23 free fermions in a polyomino of 15 squares

A · · · ·
B C · · ·
D E F G ·
H I J K L
M N O · ·

A to O are unit squares. Spinless fermions fill the lowest 23 levels λₙ of the continuum −∇² in their union, which has hard walls. Bound each level and the total energy. Is Weyl's two-term formula a bound?

Bounds are rounded outwards (lower ones down, upper ones up). Gaps and percentages come from the printed numbers.

With area 15, the Li–Yau bound on the sum is 2π×23²/15 ≥ 221.5. Cutting the region into rectangles, and freeing each side that isn't entirely wall, lowers every level. A rectangle's levels are π² times the sum of (half-waves/length)² along x and y:

piece | size | hard on | levels/π²
A | 1×1 | left, right, top | 1 + (1/2)² = 5/4; too high: 1 + (3/2)² = 13/4
BC | 2×1 | left, right | (1/2)² + 0 = 1/4; 1 + 0 = 1; (1/2)² + 1 = 5/4; 1 + 1 = 2; too high: (3/2)² + 0 = 9/4
DEFHIJMNO | 3×3 | left, bottom | (1/6)² + (1/6)² = 1/18; (1/6)² + (1/2)² = 5/18; (1/2)² + (1/6)² = 5/18; (1/2)² + (1/2)² = 1/2; (1/6)² + (5/6)² = 13/18; (5/6)² + (1/6)² = 13/18; (1/2)² + (5/6)² = 17/18; (5/6)² + (1/2)² = 17/18; (1/6)² + (7/6)² = 25/18; (5/6)² + (5/6)² = 25/18; (7/6)² + (1/6)² = 25/18; (1/2)² + (7/6)² = 29/18; (7/6)² + (1/2)² = 29/18; too high: (5/6)² + (7/6)² = 37/18
GK | 1×2 | bottom, top | 0 + (1/2)² = 1/4; 0 + 1 = 1; 1 + (1/2)² = 5/4; 1 + 1 = 2; too high: 0 + (3/2)² = 9/4
L | 1×1 | right, bottom, top | (1/2)² + 1 = 5/4; too high: (3/2)² + 1 = 13/4

Hard partitions raise every level:

piece | size | levels/π²
A, L, O | 1×1 | 1 + 1 = 2; too high: 1 + 2² = 5
BCDEHIMN | 2×4 | (1/2)² + (1/4)² = 5/16; (1/2)² + (1/2)² = 1/2; (1/2)² + (3/4)² = 13/16; 1 + (1/4)² = 17/16; (1/2)² + 1 = 5/4; 1 + (1/2)² = 5/4; 1 + (3/4)² = 25/16; (1/2)² + (5/4)² = 29/16; 1 + 1 = 2; (3/2)² + (1/4)² = 37/16; (1/2)² + (3/2)² = 5/2; (3/2)² + (1/2)² = 5/2; 1 + (5/4)² = 41/16; (3/2)² + (3/4)² = 45/16; too high: 1 + (3/2)² = 13/4
FGJK | 2×2 | (1/2)² + (1/2)² = 1/2; (1/2)² + 1 = 5/4; 1 + (1/2)² = 5/4; 1 + 1 = 2; (1/2)² + (3/2)² = 5/2; (3/2)² + (1/2)² = 5/2; too high: 1 + (3/2)² = 13/4

Crouzeix–Raviart levels μₙ on triangles of diameter at most h give 1/λₙ ≤ 1/μₙ + (0.1893h)² (Liu). This proves λ₂₆ ≥ 27.8, which lets the Lehmann–Goerisch method turn 25 piecewise polynomial Ritz functions into lower bounds. Level by level, there are four lower bounds and two upper ones:

n | ≥ cut | ≥ enclosing 5×5 box | ≥ Liu | ≥ Lehmann | ≤ Ritz | ≤ partitioned
1 | 0.54 | 0.78 | 1.73 | 1.7447 | 1.7448 | 3.09
2 | 2.46 | 1.97 | 3.71 | 3.7372 | 3.7373 | 4.94
3 | 2.46 | 1.97 | 4.16 | 4.1929 | 4.1930 | 4.94
4 | 2.74 | 3.15 | 6.36 | 6.4161 | 6.4162 | 8.02
5 | 2.74 | 3.94 | 6.59 | 6.6602 | 6.6603 | 10.49
6 | 4.93 | 3.94 | 8.36 | 8.4588 | 8.4589 | 12.34
7 | 7.12 | 5.13 | 9.83 | 9.9575 | 9.9576 | 12.34
8 | 7.12 | 5.13 | 10.35 | 10.4758 | 10.4759 | 12.34
9 | 9.32 | 6.71 | 11.06 | 11.1990 | 11.1991 | 12.34
10 | 9.32 | 6.71 | 12.43 | 12.5896 | 12.5898 | 15.43
11 | 9.86 | 7.10 | 12.71 | 12.8736 | 12.8738 | 17.89
12 | 9.86 | 7.89 | 13.96 | 14.1631 | 14.1633 | 19.74
13 | 12.33 | 7.89 | 14.86 | 15.0795 | 15.0797 | 19.74
14 | 12.33 | 9.86 | 16.26 | 16.5299 | 16.5301 | 19.74
15 | 12.33 | 9.86 | 17.08 | 17.3350 | 17.3354 | 19.74
16 | 12.33 | 10.26 | 17.29 | 17.5621 | 17.5625 | 19.74
17 | 13.70 | 10.26 | 19.35 | 19.7391 | 19.7393 | 22.83
18 | 13.70 | 11.44 | 19.60 | 19.9835 | 19.9844 | 24.68
19 | 13.70 | 11.44 | 20.46 | 20.8430 | 20.8439 | 24.68
20 | 15.90 | 12.63 | 22.13 | 22.5851 | 22.5878 | 24.68
21 | 15.90 | 13.42 | 23.04 | 23.5415 | 23.5458 | 24.68
22 | 19.73 | 13.42 | 23.70 | 24.2441 | 24.2497 | 25.30
23 | 19.73 | 14.60 | 24.58 | 25.1648 | 25.1723 | 27.76

Below, bracketing sums the cut and partitioned columns, and the finer Liu row and the last row sum theirs. The other rows are separate runs. Rows with a polynomial degree use Lehmann–Goerisch and Ritz, on meshes that are plain or graded towards the re-entrant corners. Liu's totals are compared with the last upper bound.

method | size | total ≥ | total ≤ | gap/upper | time
bracketing | 5 and 5 pieces | 230 | 388 | 41% | –
Liu, h = 0.50 | 340 edges | 258.0 | – | 21% | 0.1 s
Liu, h = 0.13 | 5680 edges | 319.6 | – | 1.7% | 1.3 s
degree 2 | 101 functions | no bound, as Ritz value 25 is 31.09 | 359.8 | – | 10 ms
degree 3 | 241 functions | 308 | 328 | 6.1% | 50 ms
degree 3, graded | 649 functions | 316.8 | 326.7 | 3.0% | 0.1 s
degree 5, graded | 3021 functions | 325.076 | 325.101 | 0.0077% | 0.5 s

With perimeter 20, Weyl's (15λ − 20√λ)/(4π) = n − 1/2 gives 2.55, 3.88, 5.11, 6.27, 7.40, 8.49, 9.57, 10.6, 11.7, 12.7, 13.7, 14.8, 15.8, 16.8, 17.8, 18.8, 19.7, 20.7, 21.7, 22.7, 23.7, 24.6, 25.6. It is over 0.6% too high for n = 1, 2, 3, 5, 8, 9, 10, 11, 12, 13, 14, 15, 16, 18, 19, 21, 22 and 23 and over 0.6% too low for n = 4 and 7, so it bounds the levels from neither side. Its total is 335.